A stack of four layers of electrons and holes

Fermions with the Coulomb interaction fill parallel planes, each with density 1/(πr_s²) and a neutralizing background in that plane, with no tunnelling. In Hartree units, we bound the ground-state energy per particle, ε, for d = 8, 20 and 50.

Layer | Height z | Charge | r_s | Flavours | Principal masses
1 | 0 | −1 | 20 | 4 | 5
2 | d | 1 | 30 | 2 | 5, 10
3 | 2d | −1 | 15 | 6 | 0.5, 2.5
4 | 3d | −1 | 30 | 2 | 1

Bounds on ε are rounded outwards (lower ones down, upper ones up). Gaps and the trial's gain come from the printed numbers.

A layer with ν flavours has kinetic energy at least t = 1/(ν m r_s²), and its Fermi sea has the exchange energy −8/(3π√ν r_s), with m the masses' geometric mean and exchange reduced by the ellipse. From above, each layer is independently a sea, a polarized sea or a crystal (a polarized determinant of Gaussians on a triangular lattice). Let x be its share of the particles.

Layer | Share x | t | Exchange | Best state | Kinetic | Potential
1 | 9/33 | 0.000125 | −0.0212 | crystal | 0.00225 | −0.05298
2 | 4/33 | 0.0000786 | −0.0199 | crystal | 0.00104 | −0.03577
3 | 16/33 | 0.000663 | −0.0222 | crystal | 0.00923 | −0.06495
4 | 4/33 | 0.000556 | −0.0200 | crystal | 0.00308 | −0.03426
So Σxt = 0.00043 and ε ≤ −0.0488.

From below (Onsager, Lieb–Narnhofer), smear each charge of layer i, and its background, over a ball of radius Rᵢ, and let zᵢⱼ be the layers' distances. By Newton's theorem that can only lower repulsion, and leaves attraction alone if Rᵢ + Rⱼ ≤ zᵢⱼ. The smeared energy is positive, once the self-energies 3x/(5R) are added. A sheet's potential is −2πn|z|, so unsmearing the backgrounds costs xᵢ⟨|zᵢⱼ + h − h′| − zᵢⱼ⟩/r_s,j² for each ordered pair of layers, h and h′ being heights in their balls. Within a layer that's 18xR/(35r_s²). For hollow shells 3/5 and 18/35 become 1/2 and 2/3.

d = 8 | 1 | 2 | 3 | 4
R | 5.6 | 2.4 | 5.6 | 13.6
R/r_s | 0.28 | 0.080 | 0.37 | 0.45
self-energy | 0.02922 | 0.03030 | 0.05195 | 0.00535
own background | 0.00196 | 0.00017 | 0.00621 | 0.00094
Opposite charges about touch for 1–2 (5.6 + 2.4 ≤ 8), 2–3 (2.4 + 5.6 ≤ 8) and 2–4 (2.4 + 13.6 ≤ 16). The overlap 3–4 (5.6 + 13.6 > 8) costs 0.00070. So ε ≥ 0.00043 − 0.11682 − 0.00928 − 0.00070, which certifies −0.1264.

d = 20 | 1 | 2 | 3 | 4
R | 12.7 | 7.3 | 12.7 | 23.1
R/r_s | 0.64 | 0.24 | 0.85 | 0.77
self-energy | 0.01288 | 0.00996 | 0.02291 | 0.00315
own background | 0.00445 | 0.00051 | 0.01407 | 0.00160
Opposite charges about touch for 1–2 (12.7 + 7.3 ≤ 20) and 2–3 (7.3 + 12.7 ≤ 20). The overlap 3–4 (12.7 + 23.1 > 20) costs 0.00032. So ε ≥ 0.00043 − 0.04890 − 0.02063 − 0.00032, which certifies −0.0695.

d = 50 | 1 | 2 | 3 | 4
R | 21.1 | 28.9 | 16.2 | 32.4
R/r_s | 1.1 | 0.96 | 1.1 | 1.1
self-energy | 0.00776 | 0.00252 | 0.01796 | 0.00224
own background | 0.00740 | 0.00200 | 0.01795 | 0.00224
Opposite charges about touch for 1–2 (21.1 + 28.9 ≤ 50). No two layers' balls overlap. So ε ≥ 0.00043 − 0.03048 − 0.02959, which certifies −0.0597.

ε ≥ | d = 8 | d = 20 | d = 50
equal shells | −0.1329 (R = 4) | −0.0703 (R = 10) | −0.0640 (R = 15.5)
unequal shells | −0.1106 | −0.0675 | −0.0620
unequal balls | −0.1264 | −0.0695 | −0.0597
best gap/0.0492, the trial's gain over Σxt | 126% | 38% | 22%